Stacking of close-packed layers, with V₂, V₃, V₄, V₅ and V₆

An infinite stack of close-packed layers has each layer in position A, B or C, unlike the one below. Let δₖ be 1 if layers i − k and i have the same position, and 0 otherwise. The energy is the sum over i of w = V₂δ₂ + V₃δ₃ + V₄δ₄ + V₅δ₅ + V₆δ₆. Bound the least energy per layer, E₀, over all sequences, for (V₂, V₃, V₄, V₅, V₆) = (−1, −2, 1, 1, 2), (−6, −5, 6, 3, 4) and (1, 2, 1, 1, −1).

Call a layer h if its two neighbours have the same position, and c otherwise. Then δ₂ = 1 after h, δ₃ = 1 after cc, δ₄ = 1 after chc, hch or hhh, δ₅ = 1 after ccch, cchh, chhc, hccc or hhcc and δ₆ = 1 after ccccc, cchcc, chcch, chchh, chhhc, hcchc, hchch, hchhh, hhchc, hhhch or hhhhh. A sequence is a walk v → v′ on 16 states, the last four symbols, and w(x) is the cost of appending x. For any function u, u(v′) − u(v) telescopes, so E₀ ≥ min [w + u(v′) − u(v)] over all steps. Any cycle's mean cost is an upper bound, and the best u reaches the minimum mean cycle.

For (−1, −2, 1, 1, 2), no step is cheaper than appending c to hccc, so E₀ ≥ −2.

v | w(c) | w(h)
cccc | 0 | 0
ccch | 1 | 0
cchc | 0 | 0
cchh | 1 | 0
chcc | −1 | 1
chch | 1 | 1
chhc | −1 | 0
chhh | 2 | 0
hccc | −2 | 0
hcch | 3 | 0
hchc | −2 | 2
hchh | 1 | 2
hhcc | −1 | −1
hhch | 3 | −1
hhhc | −1 | 2
hhhh | 0 | 2

Write the state as abde, with c = +1 and h = −1. A linear program finds the best polynomial u of each degree.
Karp's algorithm finds the cycle (cccchh) = 18R, which gives E₀ ≤ −1/2. Gaps are relative to the full range of the energy per layer, from the minimum to the maximum mean cycle, 5/2.
Degree 1, 4 coefficients: u = (a + b + d)/2 gives E₀ ≥ −1, a gap of 20%.
Degree 2, 10 coefficients: u = (5a + 5b + 4d + 3ab + 4bd + 4de)/12 gives E₀ ≥ −2/3, a gap of 6.7%.
Degree 3, 14 coefficients: u = (3a + 3b + 2d − e + 2ab + 3bd − be + 3de + abe)/8 gives E₀ ≥ −1/2. Then no excess Δ = w + u(v′) − u(v) + 1/2 is negative:

v | u | Δ(c) | Δ(h)
cccc | 15/8 | 1/2 | 0
ccch | 11/8 | 0 | 0
cchc | −1/8 | 1/2 | 0
cchh | 7/8 | 0 | 0
chcc | −1/8 | 0 | 2
chch | −5/8 | 1/2 | 2
chhc | −5/8 | 0 | 0
chhh | 3/8 | 3/2 | 0
hccc | 3/8 | 0 | 3/2
hcch | 3/8 | 3 | 1
hchc | −13/8 | 0 | 7/2
hchh | −1/8 | 1 | 3
hhcc | −1/8 | 0 | 0
hhch | −9/8 | 3 | 1/2
hhhc | −5/8 | 0 | 2
hhhh | −1/8 | 0 | 5/2

Δ vanishes along cchh → chhc → hhcc → hccc → cccc → ccch → cchh, which repeats (cccchh), the polytype 18R with layers ABCABCBCABCACABCAB, so E₀ = (2V₂ + 3V₃ + 5V₅)/6 = −1/2. Other cycles, such as (cccchhhh) = 24R, have no excess either. In all, 10 steps on 9 states lie on such cycles. The largest eigenvalue of their adjacency matrix is the root 1.1049 of x⁸ − x² − 1, whose logarithm, 0.100, is the residual entropy per layer. Now vary V₅ alone. As E₀ is concave, certificates at the crossings and limits (not shown) prove the whole table.

a ground state | E₀ | range
(ccchh) = 5H | (5V₅ − 6)/5 | V₅ ≤ −4/5
(cccchh) = 18R | (5V₅ − 8)/6 | −4/5 ≤ V₅ ≤ 1
(cccchhhh) = 24R | (V₅ − 2)/2 | 1 ≤ V₅ ≤ 4/3
(cccchch) = 7H | (2V₅ − 5)/7 | 4/3 ≤ V₅ ≤ 5/2
(c) = 3C | 0 | V₅ ≥ 5/2

For (−6, −5, 6, 3, 4), no step is cheaper than appending h to hhcc, so E₀ ≥ −6.

v | w(c) | w(h)
cccc | −1 | −3
ccch | 6 | −3
cchc | −1 | 0
cchh | 3 | 0
chcc | −2 | −2
chch | 6 | −2
chhc | −2 | 0
chhh | 4 | 0
hccc | −5 | −3
hcch | 10 | −3
hchc | −5 | 4
hchh | 3 | 4
hhcc | −2 | −6
hhch | 10 | −6
hhhc | −2 | 4
hhhh | 0 | 4

Karp's algorithm finds the cycle (cchh) = 12R, which gives E₀ ≤ −2. Gaps are relative to the full range, 7.
Degree 1, 4 coefficients: u = (3a + 3b + d)/2 gives E₀ ≥ −4, a gap of 29%.
Degree 2, 10 coefficients: u = (15a + 14b + 5d − 12e − ab − 3be + 7de)/12 gives E₀ ≥ −8/3, a gap of 9.5%.
Degree 3, 14 coefficients: u = (2a + 4b − d − 5e + ab + ae + 3bd − 4be + 4de + 2abe)/4 gives E₀ ≥ −2. Then no excess Δ = w + u(v′) − u(v) + 2 is negative:

v | u | Δ(c) | Δ(h)
cccc | 7/4 | 1 | 0
ccch | 11/4 | 4 | 0
cchc | −5/4 | 1 | 1
cchh | 15/4 | 0 | 0
chcc | −5/4 | 0 | 4
chch | −9/4 | 6 | 6
chhc | −5/4 | 0 | 0
chhh | 7/4 | 3 | 1
hccc | −5/4 | 0 | 3
hcch | 11/4 | 8 | 0
hchc | −17/4 | 0 | 8
hchh | 15/4 | 0 | 4
hhcc | −5/4 | 0 | 0
hhch | −13/4 | 11 | 3
hhhc | −5/4 | 0 | 4
hhhh | 3/4 | 0 | 6

Δ vanishes along cchh → chhc → hhcc → hcch → cchh, which repeats (cchh), the polytype 12R with layers ABCACABCBCAB, so E₀ = (2V₂ + V₃ + 3V₅)/4 = −2. Other cycles, such as (cccchh) = 18R, have no excess either. In all, 8 steps on 7 states lie on such cycles. The largest eigenvalue of their adjacency matrix is the root 1.1510 of x⁶ − x² − 1, whose logarithm, 0.141, is the residual entropy per layer. Now vary V₄ alone.

a ground state | E₀ | range
(h) = 2H | V₄ − 2 | V₄ ≤ −3
(chhhh) = 15R | (3V₄ − 16)/5 | −3 ≤ V₄ ≤ −19/8
(cchhhh) = 18R | (2V₄ − 23)/6 | −19/8 ≤ V₄ ≤ 11/2
(cchh) = 12R | −2 | V₄ ≥ 11/2

For (1, 2, 1, 1, −1), no step is cheaper than appending c to chhh, so E₀ ≥ −1.

v | w(c) | w(h)
cccc | 1 | 2
ccch | 1 | 2
cchc | 1 | 2
cchh | 1 | 2
chcc | 3 | 0
chch | 1 | 0
chhc | 3 | 2
chhh | −1 | 2
hccc | 2 | 2
hcch | 0 | 2
hchc | 2 | 1
hchh | 1 | 1
hhcc | 3 | 1
hhch | 0 | 1
hhhc | 3 | 1
hhhh | 0 | 1

Karp's algorithm finds the cycle (cch) = 6H, which gives E₀ ≤ 1/3. Gaps are relative to the full range, 28/15.
Degree 1, 4 coefficients: u = (−a − b − d)/2 gives E₀ ≥ 0, a gap of 18%.
Degree 2, 10 coefficients: u = (2b + d + e + 2ab + ad + bd)/6 gives E₀ ≥ 1/3. Then no excess Δ = w + u(v′) − u(v) − 1/3 is negative:

v | u | Δ(c) | Δ(h)
cccc | 4/3 | 2/3 | 4/3
ccch | 1 | 0 | 2/3
cchc | 1/3 | 0 | 2/3
cchh | 0 | 0 | 2/3
chcc | −1/3 | 10/3 | 0
chch | −2/3 | 4/3 | 0
chhc | −2/3 | 10/3 | 2
chhh | −1 | 0 | 8/3
hccc | 1/3 | 8/3 | 7/3
hcch | 0 | 0 | 5/3
hchc | 0 | 4/3 | 0
hchh | −1/3 | 1/3 | 0
hhcc | 0 | 3 | 2/3
hhch | −1/3 | 0 | 2/3
hhhc | 1/3 | 7/3 | 0
hhhh | 0 | 0 | 2/3

Δ vanishes along hcch → cchc → chcc → hcch, which repeats (cch), the polytype 6H with layers ABCACB, so E₀ = (V₂ + V₃ + V₄ + 3V₆)/3 = 1/3. The only other such cycle, (chchhh) = 6H, shares no state with it, so there is no residual entropy. Now vary V₄ alone.

a ground state | E₀ | range
(h) = 2H | V₄ | V₄ ≤ −1
(chchhh) = 6H | (2V₄ − 1)/3 | −1 ≤ V₄ ≤ 1
(cch) = 6H | V₄/3 | 1 ≤ V₄ ≤ 3
(c) = 3C | 1 | V₄ ≥ 3